Xe³⁵⁺ with a weaker or stronger exclusion principle

Xe³⁵⁺ (potassium-like xenon) has 19 electrons and a fixed nucleus, with H = Σᵢ(−½∇ᵢ² − 54/rᵢ) + W (continuum, nonrelativistic, atomic units), where W sums 1/rᵢⱼ over 171 pairs. Suppose that the electrons were fermions with g spin states: g = 2 is the real case, and g = 19 has the same lowest energy as bosons. Bound the lowest energy E(g) for g = 1, 2, 5, 6, 12 and 19.

Bounds on energies and on their ratios are rounded outwards (lower ones down, upper ones up). Gaps and percentages come from the printed numbers.

Without W, shell n holds gn² particles at −1458/n²:

g | shell populations | Σ 1/(2n²) | E(g) ≥
1 | 1, 4, 9, 5 | 53/32 | −4830
2 | 2, 8, 9 | 5/2 | −7290
5 | 5, 14 | 17/4 | −12393
6 | 6, 13 | 37/8 | −13487
12 | 12, 7 | 55/8 | −20048
19 | 19 | 19/2 | −27702

Smearing the 19 electrons to Gaussians of width s lowers their repulsion, and their difference from a screening charge (charges q shaped like exp(−r²/a²)) has a positive Coulomb energy. Dropping that square gives Onsager's inequality W ≥ Σᵢu(rᵢ) − D, with u(r) = maxₛ[Σq erf(r/√(a² + s²))/r − 1/(√(2π)s)] and D = ΣΣqq′/√(π(a² + a′²)). That leaves independent electrons, whose lowest levels we add up. This holds for every g, with g(2l + 1) places in each level of −½∇² − 54/r + u.

For g = 1, (q, a) = (1, 0.037), (3.1, 0.083), (8.4, 0.2), (6.5, 0.46) gives D ≤ 642.52 and, per electron, the lower bounds 1s −1349.77, 2s −280.41, 2p³ −275.35, 3s −104.49, 3p³ −101.87, 3d⁵ −96.77, 4s −52.52, 4p³ −51.24, 4d −48.88, so E(1) ≥ −3605.30 − 642.52 ≥ −4248. Hartree–Fock for 1s 2s 2p³ 3s 3p³ 3d⁵ 4s 4p³ 4d gives E(1) ≤ −4197.

For g = 2, (q, a) = (1.8, 0.028), (6.8, 0.084), (10.3, 0.25) gives D ≤ 973.88 (the unrounded sum of self-energies near 46.2, 220, 169 and cross terms near 156, 83.2, 300) and, per electron, the lower bounds 1s² −1297.98, 2s² −256.95, 2p⁶ −247.82, 3s² −96.03, 3p⁶ −92.41, 3d −86.26, so E(2) ≥ −5429.56 − 973.88 ≥ −6404. Hartree–Fock for [Ar] 3d gives E(2) ≤ −6297.

For g = 5, (q, a) = (1.5, 0.016), (3.1, 0.031), (7.7, 0.083), (6.7, 0.14) gives D ≤ 1802.86 and, per electron, the lower bounds 1s⁵ −1196.72, 2s⁵ −222.24, 2p⁹ −206.79, so E(5) ≥ −8955.91 − 1802.86 ≥ −10759. Hartree–Fock for 1s⁵ 2s⁵ 2p⁹ gives E(5) ≤ −10521.

For g = 6, (q, a) = (2, 0.016), (3.5, 0.031), (8.3, 0.089), (5.2, 0.15) gives D ≤ 1910.56 and, per electron, the lower bounds 1s⁶ −1181.30, 2s⁶ −220.72, 2p⁷ −204.97, so E(6) ≥ −9846.91 − 1910.56 ≥ −11758. Hartree–Fock for 1s⁶ 2s⁶ 2p⁷ gives E(6) ≤ −11491.

For g = 12, (q, a) = (2.2, 0.013), (5.1, 0.023), (4.3, 0.039), (7.2, 0.12) gives D ≤ 3010.62 and, per electron, the lower bounds 1s¹² −1074.95, 2s⁷ −207.70, so E(12) ≥ −14353.30 − 3010.62 ≥ −17364. Hartree–Fock for 1s¹² 2s⁷ gives E(12) ≤ −16890.

For g = 19, (q, a) = (2.6, 0.012), (10.2, 0.024), (6.2, 0.047) gives D ≤ 5122.83 (the unrounded sum of self-energies near 225, 1729, 326 and cross terms near 1115, 375, 1352) and, per electron, the lower bounds 1s¹⁹ −943.23, so E(19) ≥ −17921.37 − 5122.83 ≥ −23045. Hartree–Fock for 1s¹⁹ gives E(19) ≤ −22273. By hand, 19 copies of exp(−ζr) with ζ = 54 − 5 × 18/16 = 48.375 give −19ζ²/2 ≤ −22231.

Each gap, split by evaluating the steps in the determinant, against its exchange and self-interaction energy X (uncertified):

g | gap | gap/upper bound's size | smearing loss | dropped square | the rest | X | gap/X
1 | 51 | 1.2% | 19 | 31 | 1 | 95.2 | 0.54
2 | 107 | 1.7% | 48 | 57 | 2 | 118 | 0.91
5 | 238 | 2.3% | 110 | 125 | 3 | 166 | 1.4
6 | 267 | 2.3% | 123 | 141 | 3 | 171 | 1.6
12 | 474 | 2.8% | 209 | 261 | 4 | 216 | 2.2
19 | 772 | 3.5% | 331 | 433 | 8 | 282 | 2.7

Thomas–Fermi theory would make E proportional to g^(2/3), which ratios of the bounds can test.

g | (g/2)^(2/3) | E(g)/E(2), certified | that scaling is
1 | 0.630 | 0.655 to 0.675 | too small
5 | 1.842 | 1.642 to 1.709 | too large
6 | 2.080 | 1.794 to 1.868 | too large
12 | 3.302 | 2.637 to 2.758 | too large
19 | 4.486 | 3.477 to 3.660 | too large

So the exclusion principle costs Xe³⁵⁺ between 15869 and 16748 hartree.